Valence bonds for a Heisenberg magnet on a graph of six sites and seven bonds

Site i has spin sᵢ and spin vector Sᵢ (ħ = 1). Enclose the lowest level E₀ of total spin 0, for
  (a) H = 2S₁·S₂ + 2S₁·S₃ + 2S₂·S₄ + 2S₃·S₅ + 2S₄·S₅ + 3S₄·S₆ + 3S₅·S₆, with all spins 1/2
  (b) H = 4S₁·S₂ + 4S₁·S₃ + 2S₂·S₄ + S₃·S₅ + 4S₄·S₅ + 2S₄·S₆ + S₅·S₆, with all spins 1/2
  (c) H = 2S₁·S₂ + 2S₁·S₃ + S₂·S₄ + S₃·S₅ + 2S₄·S₅ + 2S₄·S₆ + 2S₅·S₆, with all spins 1/2
  (d) H = 2S₁·S₂ + 2S₁·S₃ + 2S₂·S₄ + 2S₃·S₅ + 2S₄·S₅ + S₄·S₆ + S₅·S₆, with all spins 1/2

Bounds, including those on percentages, are rounded outwards (lower ones down, upper ones up). Percentages come from the rounded numbers as printed.

(a) Let (i j) be the singlet ↑ᵢ↓ⱼ − ↓ᵢ↑ⱼ. A basis is a = (1 2)(3 4)(5 6), b = (1 6)(2 3)(4 5), c = (1 2)(3 6)(4 5), d = (1 4)(2 3)(5 6), e = (1 6)(2 5)(3 4). The operator Tᵢⱼ = ½ − 2Sᵢ·Sⱼ is 1 minus the swap, and crossed bonds reduce by (1 3)(2 4) = (1 2)(3 4) + (1 4)(2 3). It turns a, b, c, d, e into
  T₁₂: 2a, −c, 2c, −a, −a
  T₁₃: a + d, b + c, b + c, a + d, −a − b − c − d
  T₂₄: a + d, b + e, −a − b − d − e, a + d, b + e
  T₃₅: a + c, b + e, a + c, −a − b − c − e, b + e
  T₄₅: −c, 2b, 2c, −b, −b
  T₄₆: a + c, b + d, a + c, b + d, −a − b − c − d
  T₅₆: 2a, −d, −a, 2d, −a
Here H = 4 + K/2 with K = −2T₁₂ − 2T₁₃ − 2T₂₄ − 2T₃₅ − 2T₄₅ − 3T₄₆ − 3T₅₆, and
  Ka = −19a − 3c − 4d
  Kb = −13b − 4e
  Kc = −15c + 2d + 2e
  Kd = b + 2c − 13d + 2e
  Ke = 10a + 3b + 5c + 5d − 4e

The characteristic polynomial is x⁵ + 64x⁴ + 1566x³ + 18128x² + 97425x + 186416 = (x² + 28x + 191)(x³ + 36x² + 367x + 976). At x = −20.27 − u, x³ + 36x² + 367x + 976 is −(u³ + 24.81u² + 140.1787u + 0.0592…), which has no zero for u ≥ 0, and at x = −20.26 it has the other sign, about 1.34. The factor x² + 28x + 191 first vanishes at −14 − √5 ≈ −16.24. So the lowest root lies between −20.27 and −20.26. Hence −6.135 ≤ E₀ ≤ −6.13. The best single pairing, (1 2)(3 5)(4 6), has −21/4, so resonance supplies between 14% and 15% of E₀.

(b) Here H = 9/2 + K/2 with K = −4T₁₂ − 4T₁₃ − 2T₂₄ − T₃₅ − 4T₄₅ − 2T₄₆ − T₅₆, and
  Ka = −19a + c − 6d
  Kb = −17b − d − 3e
  Kc = −2b − 23c + 2d + 2e
  Kd = −a + 3b + c − 10d + e
  Ke = 11a + 7b + 6c + 6d − 3e

The characteristic polynomial is x⁵ + 72x⁴ + 1946x³ + 24192x² + 133865x + 247176. At x = −23.21 − u, it is −(u⁵ + 44.05u⁴ + 648.561u³ + 3621.03…u² + 5880.65…u + 5.17…), and at x = −23.2 it is about 53.27. So the lowest root lies between −23.21 and −23.2. Hence −7.105 ≤ E₀ ≤ −7.1. The best single pairing, (1 3)(2 6)(4 5), has −6, so resonance supplies between 15% and 16% of E₀.

(c) Here H = 3 + K/2 with K = −2T₁₂ − 2T₁₃ − T₂₄ − T₃₅ − 2T₄₅ − 2T₄₆ − 2T₅₆, and
  Ka = −14a − c − 3d
  Kb = −10b − 2e
  Kc = −b − 13c + d + e
  Kd = b + c − 9d + e
  Ke = 8a + 4b + 4c + 4d − 2e

The characteristic polynomial is x⁵ + 48x⁴ + 876x³ + 7464x² + 28672x + 36192 = (x² + 22x + 116)(x³ + 26x² + 188x + 312). At x = −14.56 − u, x³ + 26x² + 188x + 312 is −(u³ + 17.68u² + 66.8608u + 0.0732…), and at x = −14.55 it is about 0.59. The factor x² + 22x + 116 first vanishes at −11 − √5 ≈ −13.24. So the lowest root lies between −14.56 and −14.55. Hence −4.28 ≤ E₀ ≤ −4.275. The best single pairing, (1 3)(2 4)(5 6), has −15/4, so resonance supplies between 12% and 13% of E₀.

(d) Here H = 3 + K/2 with K = −2T₁₂ − 2T₁₃ − 2T₂₄ − 2T₃₅ − 2T₄₅ − T₄₆ − T₅₆, and
  Ka = −13a − c − 4d
  Kb = −11b − 4e
  Kc = −13c + 2d + 2e
  Kd = 3b + 2c − 7d + 2e
  Ke = 6a + b + 3c + 3d − 4e

The characteristic polynomial is x⁵ + 48x⁴ + 878x³ + 7584x² + 30657x + 45936 = (x² + 20x + 87)(x³ + 28x² + 231x + 528). At x = −14.81 − u, x³ + 28x² + 231x + 528 is −(u³ + 16.43u² + 59.6483u + 0.0668…), and at x = −14.8 it is 0.528. The factor x² + 20x + 87 first vanishes at −10 − √13 ≈ −13.61. So the lowest root lies between −14.81 and −14.8. Hence −4.405 ≤ E₀ ≤ −4.4. The best single pairing, (1 3)(2 4)(5 6), has −15/4, so resonance supplies between 14% and 15% of E₀.